The dipole moment μ_z of BiN from energy bounds alone

BiN has a bond of 1.90 Å, with z pointing from Bi to N. Ĥ is the Coulomb Hamiltonian of 10 electrons (20 more are frozen) in 9 orbitals: 5σ² 6σ² 7σ² 3π⁴ of Hartree–Fock (RHF) in def2-TZVP (whose core potential replaces a further 60 electrons, not counted in the labels), and the span of their 4 most occupied MP2 natural virtuals. Its rounded integrals define a finite-basis problem, not the continuum one. Energies are in mEh, with totals counted from E(RHF) = −267.902 Eh. The Fock levels are 5σ −1001, 6σ −667, 7σ −399, 3π −348, 4π 93, 8σ 356 and 9σ 843. Percentages are uncertified weights of vectors in excitations i → a of the RHF determinant (only the largest are listed).

ψ is the lowest of 1436 ¹A₁ states (in C₂v), and A is the dipole moment μ_z, Σqz over all charges q, about the centre of nuclear charge (in D). Operators are projected on these states. Enclose ⟨A⟩ in ψ from the concavity of the lowest energy of Ĥ + λA, using a sharp floor under the second level and these trial states, found anew at each λ in fixed orbitals: configuration interaction truncated by excitation rank. Bounds are rounded outwards. Widths are taken from the printed bounds; other table entries, intermediate steps and diagnostics use unrounded values.

As exceptions, the worked example's bounds on ⟨A⟩, its δ, each λ* and ratios quoted in the text come from the printed numbers. The Ritz bound U is rounded up, and Temple's L down.

Shell by shell, RHF gives 37.525 (frozen electrons) − 2×6.018 (5σ) − 2×1.370 (6σ) − 2×4.115 (7σ) − 4×4.836 (3π) ≈ −4.83. A's spectrum lies between A₋ = −47.1 and A₊ = 31. With ψ as a trial state, the lowest ¹A₁ level of Ĥ + λ(A + 4.8) obeys E₀(λ) ≤ E₀(0) + λ(⟨A⟩ + 4.8). So ⟨A⟩ is enclosed by a Ritz bound U ≥ E₀(0) and Temple's L = E − σ²/(β − E) ≤ E₀(±λ), where E and σ are a trial state's mean energy and spread. β is the second level (at λ = 0, 93% 3π → 4π) rounded down, and is proved by an untimed Cholesky factorization after lifting the lowest state. λ is in mEh per D.

CISDTQ5 (1163 functions) has U = −178.7. At λ = 20, L = −206.64 − 51.133²/(17 + 206.64) ≈ −218.4, so ⟨A⟩ ≥ −4.8 + (−218.4 + 178.7)/20 ≈ −6.8. At λ = −20, L = −220.32 − 60.246²/(−50 + 220.32) ≈ −241.7, so ⟨A⟩ ≤ −4.8 + (−178.7 + 241.7)/20 ≈ −1.6.
λ | E | σ | β | L | ⟨A⟩
−50 | −415.8 | 49.5 | −305 | −438.0 | ≤ 0.4
−20 | −220.3 | 60.2 | −50 | −241.7 | ≤ −1.6
−10 | −190.7 | 66.2 | −5 | −214.4 | ≤ −1.2
−5 | −182.5 | 67.1 | 11 | −205.9 | ≤ 0.7
0 | −178.7 | 66.5 | 21 | −200.9 | –
5 | −179.3 | 64.3 | 27 | −199.4 | ≥ −9.0
10 | −184.1 | 60.9 | 28 | −201.7 | ≥ −7.1
20 | −206.6 | 51.1 | 17 | −218.4 | ≥ −6.8
50 | −372.4 | 33.8 | −110 | −376.8 | ≥ −8.8

Summed over excited states, the uncertified curvature −E₀″(0) is χ = 2×1.79²/310 (55% 3π → 4π) + 2×4.75²/568 (32% 7σ → 8σ) + 2×3.73²/593 (26% 3π² → 4π²) + 2×1.88²/694 (60% 6σ → 8σ) + … ≈ 0.171. If the uncertainty δ = U − L(0) = 22.2 and χ stayed constant, ±λ would give a width of 2δ/λ + χλ, which is least, 5.5, at λ* = √(44.4/0.171) ≈ 16. Of the actual 5.2, rounding aside, about 67% comes from curvature, 30% from the errors of L and the rest from the error of U.

For each trial space, trying round λ in a range set by λ*, the excitation gap and A's spread, and with the width in units of 0.368, the distance from RHF's −4.826 to the uncertified true −4.458:
trial | dimension | ms each | δ | λ* | best λ tried | lower | upper | width
RHF | 1 | <0.1 | 13000 | 390 | 20, −5 | A₋ | A₊ | 210
CISD | 78 | 0.6 | 310 | 60 | 50, −20 | −21 | 25 | 120
CISDT | 298 | 4 | 290 | 58 | ±50 | −12 | 9 | 57
CISDTQ | 751 | 36 | 26 | 17 | 20, −10 | −8.3 | −0.1 | 22
CISDTQ5 | 1163 | 150 | 22 | 16 | ±20 | −6.8 | −1.6 | 14
CISDTQ56 | 1380 | 250 | 0.43 | 2.2 | ±2 | −4.87 | −4.07 | 2.2

From CISDTQ5 to CISDTQ56, δ shrinks 51-fold and the width 6.5-fold. Every interval contains the RHF value, −4.826, so the direction of the correlation shift is not decided. ⟨A⟩ is negative, as CISDTQ is the first to prove, so that the N end is the negative one. Of the uncertified shift, 0.368, changes of occupation (chiefly 5σ −0.015, 7σ −0.049, 3π −0.251, 4π +0.261 and 8σ +0.053) supply 0.426. The other −0.058 is off-diagonal, A_pq times the density matrix, with its largest terms from 3π–4π (4×4.04×(−0.0110) ≈ −0.18), 7σ–8σ (2×4.04×0.0145 ≈ 0.12) and 6σ–8σ (2×1.01×(−0.0360) ≈ −0.073).

Varying Bi–N, with new orbitals but λ kept near its best value above, CISDTQ56 gives:
Bi–N | RHF value | β − U | δ | λ | lower | upper
1.70 Å | −4.29 | 254 | 0.19 | ±2 | −4.30 | −3.83
1.90 Å | −4.83 | 201 | 0.43 | ±2 | −4.87 | −4.07
2.20 Å | −5.25 | 150 | 1.1 | ±2 | −5.5 | −3.8
2.60 Å | −4.59 | 112 | 3.4 | ±5 | −6.1 | −3.1
3.00 Å | −2.9 | 90 | 8.3 | 10, −5 | −8.9 | −3.8